Counting the bound states of the well e^(−r)/(1 + r)

In the continuum in three dimensions, H = −∇² + V(r) (ħ = 1, mass ½), with V(r) = −200e^(−r)/(1 + r). For E = 0, −15 and −40, limit the number N(ℓ) of levels below E with angular momentum ℓ, and the total Σ(2ℓ + 1)N(ℓ).

Limits and their constants are rounded outwards to the digits shown (lower ones down, upper ones up), before being turned into whole counts. The tables' limits and the percentages come from the printed numbers.

In t = ln r, N(ℓ) counts the levels of −d²/dt² − q below −λ², where λ = ℓ + ½ and q = r²(E − V). At E = 0, q = 200r²e^(−r)/(1 + r), which peaks at r ≈ 1.4. As q ≤ 40.29 ≤ 6.5², only ℓ ≤ 5 can count (Hardy). Each nodal interval needs its own share of ∫q₊^p dt, where q₊ = max(q, 0) (Bargmann for p = 1, otherwise Glaser–Martin–Grosse–Thirring):
∫q₊ dt ≈ 80.731, times 1/2, gives N ≤ 40.37/λ
∫q₊² dt ≈ 2265.7, times 3/16, gives N ≤ 424.9/λ³
∫q₊⁴ dt ≈ 2581100, times 945/8192, gives N ≤ 297800/λ⁷
∫√q₊ dt ≈ 18.545, times 2/π, gives N ≤ 11.81, as V is monotonic (Calogero–Cohn)
Solvable wells in t, with y ∝ r^b, give both limits. Morse's c + A(2y − y²) has ⌈(√A − √(λ² − c))/|b| − ½⌉ levels. Pöschl and Teller's c + Ay/(1 + y)² has ⌈(√(A + b²/4) − 2√(λ² − c))/b − ½⌉ levels. A negative count means none. Interval arithmetic proves:
(a) Aimed at ℓ = 4, y = √(r/1.5) allows q ≥ −59.48 + 97(2y − y²), so N ≥ ⌈19.197 − 2√(λ² + 59.48)⌉.
(b) Aimed at ℓ = 0, y = (r/1.1)^(3/2) allows q ≥ −8 + 156y/(1 + y)², so N ≥ ⌈7.841 − 4√(λ² + 8)/3⌉.
(c) Aimed at ℓ = 4, y = (r/1.3)² allows q ≤ 2.83 + 160y/(1 + y)², so N ≤ ⌈5.845 − √(λ² − 2.83)⌉ for λ² > 2.83.
(d) Aimed at ℓ = 0, y = (r/1.1)² allows q ≤ 0.01 + 220y/(1 + y)², so N ≤ ⌈6.934 − √(λ² − 0.01)⌉.
The table has the three integral limits that depend on λ, which are to be rounded down, and the lettered ones, which are to be rounded up. Then come the range that all the limits prove, Calogero and Cohn's included, and the true N from a validated node count.
ℓ | p=1 | p=2 | p=4 | (a) | (b) | (c) | (d) | proved | N
0 | 80.8 | 3400 | 38200000 | 3.73 | 4.01 | none | 6.45 | 5–7 | 6
1 | 26.92 | 126 | 17500 | 3.48 | 3.57 | none | 5.44 | 4–6 | 5
2 | 16.2 | 27.2 | 488 | 2.98 | 2.80 | 3.996 | 4.44 | 3–4 | 4
3 | 11.6 | 9.92 | 46.3 | 2.25 | 1.84 | 2.78 | 3.44 | 3 | 3
4 | 8.98 | 4.67 | 7.97 | 1.33 | 0.75 | 1.68 | 2.44 | 2 | 2
5 | 7.34 | 2.56 | 1.96 | 0.25 | −0.41 | 0.61 | 1.44 | 1 | 1
The total, 91, is bracketed by 5 + 12 + 15 + 21 + 18 + 11 = 82 and 7 + 18 + 20 + 21 + 18 + 11 = 95. For ℓ ≤ 5, Bargmann alone allows 464, and all the integrals 209. Numerically, as λ rises from ½, N drops at λ ≈ 0.683, 1.885, 2.973, 3.992, 4.964 and 5.901. These have Σλ ≈ 20.398 and Σλ³ ≈ 424.71, which are 51% and 99.96% of their Lieb–Thirring limits, 40.37 and 424.9.

At E = −15, q = 5r²(40e^(−r)/(1 + r) − 3), which peaks at r ≈ 0.87 and vanishes at 1.63. As q ≤ 22.57 ≤ 5.5², only ℓ ≤ 4 can count. The integrals are about 33.041, 521.00, 187030 and 10.194, so N ≤ 16.53/λ, 97.69/λ³, 21580/λ⁷ and 6.49.
(a) Aimed at ℓ = 3, y = r/0.87 allows q ≥ −10.57 + 33(2y − y²), so N ≥ ⌈5.244 − √(λ² + 10.57)⌉.
(b) Aimed at ℓ = 0, y = (r/0.93)^(5/4) allows q ≥ −1.07 + 21(2y − y²), so N ≥ ⌈3.166 − 4√(λ² + 1.07)/5⌉.
(c) Aimed at ℓ = 3, y = (r/0.8)³ allows q ≤ 5.86 + 72y/(1 + y)², so N ≤ ⌈2.373 − 2√(λ² − 5.86)/3⌉ for λ² > 5.86.
(d) Aimed at ℓ = 0, y = (r/0.74)² allows q ≤ 0.01 + 96y/(1 + y)², so N ≤ ⌈4.425 − √(λ² − 0.01)⌉.
ℓ | p=1 | p=2 | p=4 | (a) | (b) | (c) | (d) | proved | N
0 | 33.1 | 782 | 2770000 | 1.95 | 2.24 | none | 3.94 | 3–4 | 3
1 | 11.1 | 28.95 | 1270 | 1.66 | 1.70 | none | 2.93 | 2–3 | 2
2 | 6.62 | 6.26 | 35.4 | 1.14 | 1.001 | 1.96 | 1.93 | 2 | 2
3 | 4.73 | 2.28 | 3.36 | 0.46 | 0.24 | 0.69 | 0.93 | 1 | 1
4 | 3.68 | 1.08 | 0.58 | −0.31 | −0.53 | −0.15 | −0.07 | 0 | 0
The total, 26, is bracketed by 3 + 6 + 10 + 7 = 26 and 4 + 9 + 10 + 7 = 30.

At E = −40, q = 40r²(5e^(−r)/(1 + r) − 1), which peaks at r ≈ 0.56 and vanishes at 0.944. As q ≤ 10.43 ≤ 3.5², only ℓ ≤ 2 can count. The integrals are about 13.829, 99.461, 7560.0 and 6.3909, so N ≤ 6.915/λ, 18.65/λ³, 872.1/λ⁷ and 4.07.
(a) Aimed at ℓ = 0, y = (r/0.59)^(3/2) allows q ≥ −0.12 + 9.6(2y − y²), so N ≥ ⌈1.565 − 2√(λ² + 0.12)/3⌉.
(b) Aimed at ℓ = 2, y = (r/0.53)³ allows q ≤ 2.51 + 32.4y/(1 + y)², so N ≤ ⌈1.463 − 2√(λ² − 2.51)/3⌉ for λ² > 2.51.
(c) Aimed at ℓ = 0, y = (r/0.43)^(5/2) allows q ≤ 0.13 + 52y/(1 + y)², so N ≤ ⌈2.428 − 4√(λ² − 0.13)/5⌉.
ℓ | p=1 | p=2 | p=4 | (a) | (b) | (c) | proved | N
0 | 13.9 | 150 | 112000 | 1.15 | none | 2.16 | 2–3 | 2
1 | 4.61 | 5.53 | 51.1 | 0.53 | none | 1.27 | 1–2 | 1
2 | 2.77 | 1.20 | 1.43 | −0.12 | 0.18 | 0.45 | 0–1 | 1
The total, 10, is bracketed by 2 + 3 = 5 and 3 + 6 + 5 = 14.